A characteristic polynomial for hard-core bosons on an open chain of four sites

The bonds ⟨ij⟩ are 1–2, 2–3, 3–4. N bosons, at most one to a site, have H = Σ [V nᵢnⱼ − t(bᵢ†bⱼ + bⱼ†bᵢ)]. Enclose the lowest eigenvalue E₀ for
  (a) N = 2; t = 3 on 2–3 and 2 elsewhere; V = 1 on 2–3 and −4 elsewhere
  (b) N = 2; t = 1; V = 6

Bounds are rounded outwards (lower ones down, upper ones up). Percentages come from the rounded numbers as printed.

(a) No off-diagonal element is positive, so by Perron–Frobenius some ground state is nonnegative and has every symmetry. Up to the site permutation (1 4)(2 3), the amplitudes (with their weights) are ψ₁ on 1100 (2), ψ₂ on 1010 (2), ψ₃ on 1001 (1), ψ₄ on 0110 (1). The weight w counts the configurations that share an amplitude. H is symmetric for the squared norm Σ wψ², and ⟨H⟩ = Σ wψ(Hψ)/Σ wψ². On the amplitudes, H acts as
  (Hψ)₁ = −4ψ₁ − 3ψ₂
  (Hψ)₂ = −3ψ₁ − 2ψ₃ − 2ψ₄
  (Hψ)₃ = −4ψ₂
  (Hψ)₄ = −4ψ₂ + ψ₄
The sums of the principal minors, size by size, are −4 + 1 = −3; −9 − 4 − 8 − 8 = −29; 32 + 23 − 8 = 47; 32. So q(x) = det(x − H) = x⁴ + 3x³ − 29x² − 47x + 32.

Expand about a whole number just below the spectrum: q(−7 + u) = u⁴ − 25u³ + 202u² − 572u + 312. The roots u are real because H is Hermitian, and positive because the signs alternate. With cₖ the coefficient of uᵏ, Σ 1/u = −c₁/c₀ and Σ 1/u² = (c₁² − 2c₀c₂)/c₀², and each sum exceeds the term of the lowest root. Σ 1/u = 11/6 gives E₀ ≥ −6.4546 (Newton's step), and Σ 1/u² = (572² − 2·312·202)/312² gives E₀ ≥ −7 + 312/√201136 ≥ −6.3044. The quotient of the sums is a weighted mean of the roots, so E₀ ≤ −7 + 572·312/201136 ≤ −6.1127. The trial state ψ = (12, 9, 6, 5) has Hψ = (−75, −58, −36, −31) and ⟨H⟩ = (−1800 − 1044 − 216 − 155)/(288 + 162 + 36 + 25) = −3215/511 ≤ −6.2915.

Hence −6.3044 ≤ E₀ ≤ −6.2915, a gap of 0.56% of the trial energy's depth below the best unsymmetrized configuration (at −4). Numerically (uncertified) E₀ ≈ −6.2931, so the lower bound has 88% of the slack.

(b) Now
  (Hψ)₁ = 6ψ₁ − ψ₂
  (Hψ)₂ = −ψ₁ − ψ₃ − ψ₄
  (Hψ)₃ = −2ψ₂
  (Hψ)₄ = −2ψ₂ + 6ψ₄
The minors add to 6 + 6 = 12; −1 + 36 − 2 − 2 = 31; −12 − 18 − 12 = −42; −72. So q(x) = x⁴ − 12x³ + 31x² + 42x − 72 = (x − 6)(x³ − 6x² − 5x + 12).

Now q(−2 + u) = u⁴ − 20u³ + 127u² − 258u + 80. Σ 1/u = 129/40 gives E₀ ≥ −1.6900, and Σ 1/u² = (258² − 2·80·127)/80² gives E₀ ≥ −2 + 80/√46244 ≥ −1.6280. Their quotient gives E₀ ≤ −2 + 258·80/46244 ≤ −1.5536. The trial state ψ = (1, 8, 10, 2) has Hψ = (−2, −13, −16, −4) and ⟨H⟩ = (−4 − 208 − 160 − 8)/(2 + 128 + 100 + 4) = −190/117 ≤ −1.6239.

Hence −1.6280 ≤ E₀ ≤ −1.6239, a gap of 0.25% of the trial energy's depth below the best unsymmetrized configuration (at 0). Numerically E₀ ≈ −1.62456, so the lower bound has 84% of the slack.